An exciton in a polarizable monolayer in a magnetic field

The Rytova–Keldysh attraction with screening length r₀ = 1 is v = ∫₀^∞ e^(−t) dt/√(r² + t²). In excitonic units the relative motion in the continuum plane has H = −½∇² + V, with V = −v + 0.0002r² for equal masses and zero pseudomomentum in a field B = 0.04. Enclose E, the second level with angular momentum m = 2.

Bounds are rounded outwards (lower ones down, upper ones up), and coefficients so as to lower each tangent and raise the parabola. Gaps and percentages come from the printed numbers.

On radial functions, with measure r dr, H = −½(d²/dr² + (1/r)d/dr) + 2/r² + V. Near 0, v ≈ ln(1.123/r) + r, and far out v ≈ 1/r − 1/r³. Since V ≥ −1/r, the Coulomb level with one node, n = 7/2, gives E ≥ −1²/(2·3.5²) = −2/49. V is convex in 1/r, so it lies above its tangent at r = 9.5, 0.0521 − 1.314/r. Hence E ≥ 0.0521 − 1.314²/(2·3.5²) ≥ −0.0184. V is concave in r², so it lies below the parabola −0.1143 + 0.0004239r² that touches at r = 13. Its frequency is ω = √0.0008478, so E ≤ −0.1143 + 5ω ≤ 0.0313.

Some values, each from the unrounded v:
r | r·v | V | tangent | parabola
0.3 | 0.470 | −1.57 | −4.33 | −0.114
1 | 0.755 | −0.754 | −1.26 | −0.114
3 | 0.930 | −0.308 | −0.386 | −0.110
6 | 0.977 | −0.156 | −0.167 | −0.0990
9 | 0.989 | −0.0937 | −0.0939 | −0.0800
10 | 0.991 | −0.0791 | −0.0793 | −0.0719
20 | 0.998 | 0.0301 | −0.0136 | 0.0553
30 | 0.999 | 0.147 | 0.00830 | 0.267
60 | 1.00 | 0.703 | 0.0302 | 1.41

Temple's E ≥ ⟨H⟩ − variance/(ρ − ⟨H⟩) needs a floor ρ under all but two levels of m = 2. The tangent at r = 12, with n = 9/2, gives 0.0853 − 1.673²/(2·4.5²) ≥ 0.0161. Counting nodes in a staircase below V gives ρ = 0.0502.

Lehmann's and Ritz's bounds from r² (1 + αr)exp(−αr), with a geometric sequence of α chosen afresh in each row. The moments (uncertified) are Ritz's, and the variance is that of the mixture with the highest Temple bound. Gaps are relative to the last ⟨v⟩.
functions | first α | ratio | ⟨r⟩ | ⟨v⟩ | variance | lower | upper | gap/⟨v⟩ | seconds, given the α
2 | 0.39 | 1.3 | 12.4 | 0.107 | 1.7e-4 | −0.0004 | 0.0033 | 0.033 | 0.009
3 | 0.33 | 1.2 | 11.3 | 0.117 | 7.1e-5 | 0.0004 | 0.0018 | 0.012 | 0.01
4 | 0.5 | 1.2 | 11.4 | 0.114 | 3.8e-5 | 0.00090 | 0.00149 | 0.0052 | 0.01
6 | 0.3 | 1.2 | 11.4 | 0.113 | 3.5e-6 | 0.001269 | 0.001323 | 4.8e-4 | 0.01
9 | 0.3 | 1.2 | 11.4 | 0.113 | 2.3e-6 | 0.001297 | 0.001318 | 1.9e-4 | 0.02
13 | 0.2 | 1.2 | 11.4 | 0.113 | 9.9e-8 | 0.0013121 | 0.0013140 | 1.7e-5 | 0.03
18 | 0.2 | 1.2 | 11.4 | 0.113 | 9.4e-9 | 0.00131360 | 0.00131378 | 1.6e-6 | 0.04

So 0.00131360 ≤ E ≤ 0.00131378. Half of the variance comes from r < 21 with two functions, and from r < 17 with 18. Relative to ⟨v⟩, the earlier lower bounds fall short of the best upper one by 37% (Coulomb) and 17% (tangent).

Varying r₀:
r₀ | tangent | parabola | lower | upper
0.35 | −0.0194 | 0.031 | −0.00183 | −0.00182
0.7 | −0.0189 | 0.0311 | −0.00026 | −0.00024
1 | −0.0184 | 0.0313 | 0.00131 | 0.00132
1.4 | −0.0176 | 0.0317 | 0.00345 | 0.00347
2.8 | −0.0137 | 0.0336 | 0.01044 | 0.01045